Projector identities for a valence-bond solid on a graph of five sites and five bonds

H is a sum over bonds i–j of polynomials in x = Sᵢ·Sⱼ (ħ = 1). Enclose its lowest eigenvalue E₀ for
  (a) spins 1, 1, 1, 3/2, 1/2, with x² + 3x on 1–2, 1–3; 2x² + 9x on 2–4, 3–4; 4x on 4–5
  (b) spins 1, 1, 1, 2, 1, with x² + 3x on 1–2, 1–3; x² + 5x on 2–4, 3–4; x on 4–5
  (c) spins 1, 1, 1, 3/2, 1/2, with x² + 2x on 1–2, 1–3; 2x² + 9x on 2–4, 3–4; 4x on 4–5

Bounds are rounded outwards (lower ones down, upper ones up). Percentages come from the rounded numbers as printed.

(a) On a bond of total spin S, x = [S(S+1) − sᵢ(sᵢ+1) − sⱼ(sⱼ+1)]/2, which gives each term's whole spectrum:
bonds | S | x | term
1–2, 1–3 | 0, 1, 2 | −2, −1, 1 | −2, −2, 4
2–4, 3–4 | 1/2, 3/2, 5/2 | −5/2, −1, 3/2 | −10, −7, 18
4–5 | 1, 2 | −5/4, 3/4 | −5, 3
The least values give E₀ ≥ 2·(−2) + 2·(−10) − 5 = −29.

Following Affleck, Kennedy, Lieb and Tasaki, split each spin s into 2s spins ½, put m singlets on each bond, and symmetrize each site. A bond then has S ≤ sᵢ + sⱼ − m. Expanding this state in coherent states shows that its ⟨x⟩ is (sᵢ + 1)(sⱼ + 1) times the mean of Ωᵢ·Ωⱼ for unit vectors with the weight Π(1 − Ωᵢ·Ωⱼ)ᵐ. On a bond in no loop, that mean is −m/(m + 2). On a loop of L single bonds it is (u + uᴸ⁻¹)/(1 + 3uᴸ), with u = −1/3. In the valence-bond state,
  1–2, 1–3: m = 1 and S ≤ 1, so (x + 2)(x + 1) = x² + 3x + 2 vanishes and the term is −2
  2–4, 3–4: m = 1 and S ≤ 3/2, so (2x + 5)(x + 1) = 2x² + 7x + 5 vanishes and the term is −5 + 2x, with ⟨x⟩ = 2·(5/2)·(−5/14) = −25/14
  4–5: m = 1 and S ≤ 1, so x = −5/4 and the term is −5
This gives ⟨H⟩ = 2·(−2) + 2·(−60/7) − 5 = −183/7 ≤ −26.1428.

Hence −29 ≤ E₀ ≤ −26.1428, a gap of 18% of the combined range of the leftover multiples of x (16). Numerically (uncertified) E₀ ≈ −26.4678, so the lower bound has 89% of the slack.

(b) The spectra are
bonds | S | x | term
1–2, 1–3 | 0, 1, 2 | −2, −1, 1 | −2, −2, 4
2–4, 3–4 | 1, 2, 3 | −3, −1, 2 | −6, −4, 14
4–5 | 1, 2, 3 | −3, −1, 2 | −3, −1, 2
The least values give E₀ ≥ 2·(−2) + 2·(−6) − 3 = −19.

In the valence-bond state,
  1–2, 1–3: m = 1 and S ≤ 1, so (x + 2)(x + 1) = x² + 3x + 2 vanishes and the term is −2
  2–4, 3–4: m = 1 and S ≤ 2, so (x + 3)(x + 1) = x² + 4x + 3 vanishes and the term is −3 + x, with ⟨x⟩ = 2·3·(−5/14) = −15/7
  4–5: m = 2 and S ≤ 1, so x = −3 and the term is −3
This gives ⟨H⟩ = 2·(−2) + 2·(−36/7) − 3 = −121/7 ≤ −17.2857.

Hence −19 ≤ E₀ ≤ −17.2857, a gap of 17% of the combined range of the leftover multiples of x (10). Numerically E₀ ≈ −17.6084, so the lower bound has 81% of the slack.

(c) The spectra are
bonds | S | x | term
1–2, 1–3 | 0, 1, 2 | −2, −1, 1 | 0, −1, 3
2–4, 3–4 | 1/2, 3/2, 5/2 | −5/2, −1, 3/2 | −10, −7, 18
4–5 | 1, 2 | −5/4, 3/4 | −5, 3
The least values give E₀ ≥ 2·(−1) + 2·(−10) − 5 = −27.

In the valence-bond state,
  1–2, 1–3: m = 1 and S ≤ 1, so (x + 2)(x + 1) = x² + 3x + 2 vanishes and the term is −2 − x, with ⟨x⟩ = 2·2·(−5/14) = −10/7
  2–4, 3–4: m = 1 and S ≤ 3/2, so (2x + 5)(x + 1) = 2x² + 7x + 5 vanishes and the term is −5 + 2x, with ⟨x⟩ = 2·(5/2)·(−5/14) = −25/14
  4–5: m = 1 and S ≤ 1, so x = −5/4 and the term is −5
This gives ⟨H⟩ = 2·(−4/7) + 2·(−60/7) − 5 = −163/7 ≤ −23.2857.

Hence −27 ≤ E₀ ≤ −23.2857, a gap of 17% of the combined range of the leftover multiples of x (22). Numerically E₀ ≈ −23.5911, so the lower bound has 92% of the slack.